Effective mass along ∇z from the ground state's density, in a tetragonal lattice with space group P4/mbm

In the infinite continuum, H = −∇² + (∇²√ρ)/√ρ has ground state √ρ, where

ρ = 1 + 0.8 C₁ + 0.3 C₂
C₁ = cos x cos y cos z
C₂ = sin 2x sin y − sin x sin 2y

The coordinates are the phases of the reciprocal basis vectors, in which ∇² = ∂x² + ∂y² + 1.5∂z². For small k along ∇z the lowest band is φ|k|². Bound φ = m/m*, which is also a mean-field condensate's superfluid fraction at this density.

Bounds are rounded outwards (lower ones down, upper ones up). Percentages come from the printed numbers.

For periodic u, the state √ρ exp(iκ(z + u)) has energy κ²J, where J = ⟨ρ|∇(z + u)|²⟩ is a mean over the cell. The best u is exact to order κ², so φ = min J/1.5. Subdividing the cell proves 0.13 ≤ ρ ≤ 1.87, so φ ≥ 0.13. By Cauchy–Schwarz, any conserved current also gives a lower bound. A uniform one gives φ ≥ 1/⟨1/ρ⟩ ≥ 0.83, and straight streamlines (Leggett) the mean of each line's harmonic mean, φ ≥ 0.90. At fixed z, ρ averages to 1, so no u(z) improves on φ ≤ 1.

Any u has a residual r = ∇·ρ∇(z + u), and correcting it would lower J by exactly ⟨r (−∇·ρ∇)⁻¹ r⟩. Replacing ρ there by its extremes puts the minimum between J − R/0.13 and J − R/1.87, where R = ⟨r (−∇²)⁻¹ r⟩. These six waves are needed, with −∇²f = tf:

wave | t | mean square
f₁ = cos x cos y sin z | 3.5 | 1/8
f₂ = sin 2z | 6 | 1/2
f₃ = sin 2x sin y sin z − sin x sin 2y sin z | 6.5 | 1/4
f₄ = cos 2x sin 2z + cos 2y sin 2z | 10 | 1/2
f₅ = cos 2x cos 2y sin 2z | 14 | 1/8
f₆ = sin 3x sin 2y sin z − sin 2x sin 3y sin z | 14.5 | 1/4

∇z·∇C₁ = −1.5 f₁ and ∇z·∇C₂ = 0. So u = 0 has r = −1.2 f₁ and R = 1.2²×(1/8)/3.5 ≈ 0.05143, giving 0.736 ≤ φ ≤ 0.982, which gains nothing from below. Next vary u in f₁.

−∇·(C₁∇f₁) = (3/8) f₂ + (5/8) f₄ + (7/8) f₅
−∇·(C₂∇f₁) = −(5/8) f₃ + (13/8) f₆

With coefficient c₁, J = 1.5 + 0.3 c₁ + 0.4375 c₁². Near its minimum, u = −0.34 f₁ has J ≈ 1.4486 and
r = −0.01 f₁ + 0.102 f₂ − 0.06375 f₃ + 0.17 f₄ + 0.238 f₅ + 0.16575 f₆.
Then R ≈ 0.00345 (its largest parts being 42% from f₄, 25% from f₂ and 15% from f₅), so 0.948 ≤ φ ≤ 0.965. The best u has the symmetry of ∇z·∇ρ, and all such waves up to a cutoff give:

symmetrized waves in u | J/1.5 ≤ | φ ≥ | φ ≤ | width/(1 − φ) | time
2 with t ≤ 3.5 | 0.966 | 0.947 | 0.965 | 48% | 1 ms
5 with t ≤ 6.5 | 0.966 | 0.951 | 0.965 | 38% | 1 ms
11 with t ≤ 13.5 | 0.9640 | 0.9569 | 0.9635 | 18% | 1 ms
25 with t ≤ 23 | 0.96292 | 0.96196 | 0.96285 | 2.4% | 0.8 ms
57 with t ≤ 40 | 0.962744 | 0.962643 | 0.962737 | 0.25% | 1 ms
126 with t ≤ 69.5 | 0.962724 | 0.962711 | 0.962724 | 0.035% | 2 ms
278 with t ≤ 118 | 0.96272134 | 0.96272030 | 0.96272126 | 0.0026% | 6 ms

So 1.0387222 ≤ m*/m ≤ 1.0387233. Second order in ρ − 1 gives 1 − 0.05143/1.5, which is provably too high, by about 8.0% of 1 − φ. Along ∇x, φ lies in [0.9507, 0.9508], so that direction is heavier.

Changing the modulation gives:

ρ | second order | certified φ
1 + 0.4 C₁ + 0.15 C₂ | 0.9914 | [0.9912, 0.9913]
1 + 0.3 C₂ | 1 | 1
1 + 0.8 C₁ | 0.9657 | [0.9633, 0.9634]